A sum of squares for a Heisenberg magnet on two tetrahedra that share a corner

Site i has spin sᵢ and spin vector Sᵢ (ħ = 1). Enclose the lowest eigenvalue E₀ of
  H = 3S₁·S₂ + 3S₁·S₃ + 2S₁·S₄ + 3S₂·S₃ + 2S₂·S₄ + 2S₃·S₄ + 2S₄·S₅ + 2S₄·S₆ + 2S₄·S₇ + 3S₅·S₆ + 3S₅·S₇ + 3S₆·S₇, with all spins 1/2

Bounds are rounded outwards (lower ones down, upper ones up). Percentages come from the rounded numbers as printed.

The aim is to write the energy as a constant plus squares A†A, whose means cannot be negative. Write [i j] for 4Sᵢ·Sⱼ. For spins ½, [i j]² = 3 − 2[i j] and [i j][j k] + [j k][i j] = 2[i k]. H is unchanged by the site permutations (1 5 2 6 3 7) and (1 2). Average the ground state over the group that these generate, and write ≃ between operators that then have equal means. Let K = 4H ≃ 18[1 2] + 12[1 4], and take
  A₁ = 4 + [1 4] + [2 4] + [3 4] + [4 5] + [4 6] + [4 7]
    A₁² = 34 + 6[1 4] + 6[2 4] + 6[3 4] + 6[4 5] + 6[4 6] + 6[4 7] + 2[1 2] + 2[1 3] + 2[1 5] + 2[1 6] + 2[1 7] + 2[2 3] + 2[2 5] + 2[2 6] + 2[2 7] + 2[3 5] + 2[3 6] + 2[3 7] + 2[5 6] + 2[5 7] + 2[6 7] ≃ 34 + 36[1 4] + 12[1 2] + 18[1 5]
  A₂ = 11 + 4[1 2] + 3[1 3] − [1 6] + 3[2 3] − [3 6]
    A₂² = 229 + 74[1 2] + 74[1 3] − 30[1 6] + 72[2 3] − 30[3 6] − 14[2 6] − 8[1 2][3 6] − 6[1 6][2 3] ≃ 229 + 220[1 2] − 74[1 5] − 14[1 2][3 5]
  A₃ = 3[1 5] + 2[2 5] + 2[3 5] + [6 7]
    A₃² = 54 − 18[1 5] + 12[1 2] + 12[1 3] + 6[1 5][6 7] − 8[2 5] + 8[2 3] + 4[2 5][6 7] − 8[3 5] + 4[3 5][6 7] − 2[6 7] ≃ 54 − 34[1 5] + 30[1 2] + 14[1 2][3 5]
Let W = 6A₁² + A₂² + A₃², and compare it with the energy term by term:
operator | coefficient in W | in 18K
[1 2] | 6·12 + 220 + 30 = 322 | 324
[1 4] | 6·36 = 216 | 216
[1 5] | 6·18 − 74 − 34 = 0 | 0
[1 2][3 5] | −14 + 14 = 0 | 0
1 | 6·34 + 229 + 54 = 487 | 0
So 18K ≃ W − 487 + 2[1 2]. As ⟨W⟩ ≥ 0 and each bracket is −3 or 1, 4E₀ ≥ (−487 − 6)/18 = −493/18 ≥ −27.3889.

For an upper bound, take the state with
  S₃ + S₆ (spin 1) and S₄ coupled to spin 1/2 up, with scalar product −1 and ⟨S₃ᶻ⟩ = ⟨S₆ᶻ⟩ = 1/3, ⟨S₄ᶻ⟩ = −1/6
  the singlets S₁·S₂ = S₅·S₇ = −3/4
In a group of sites at its largest spin p, Sᵢ acts as sᵢ/p times the group's spin, and an inner bond gives sᵢsⱼ. The moments follow from a rule: if spins p and q are coupled to total spin S with Sᶻ = S, the first has the mean z component [S(S+1) + p(p+1) − q(q+1)]/(2S + 2). A bond between separate factors of the state gives ⟨Sᵢᶻ⟩⟨Sⱼᶻ⟩. This gives ⟨H⟩ = 3·(−3/4) + 2·(−1/2) + 2·(−1/2) + 3·(−3/4) = −13/2 = −6.5.

Hence −6.8473 ≤ E₀ ≤ −6.5, a gap of 5.3% of the trial energy's depth below the spectrum's mean (at 0). Numerically (uncertified) E₀ ≈ −6.5000, so the lower bound has all of the slack.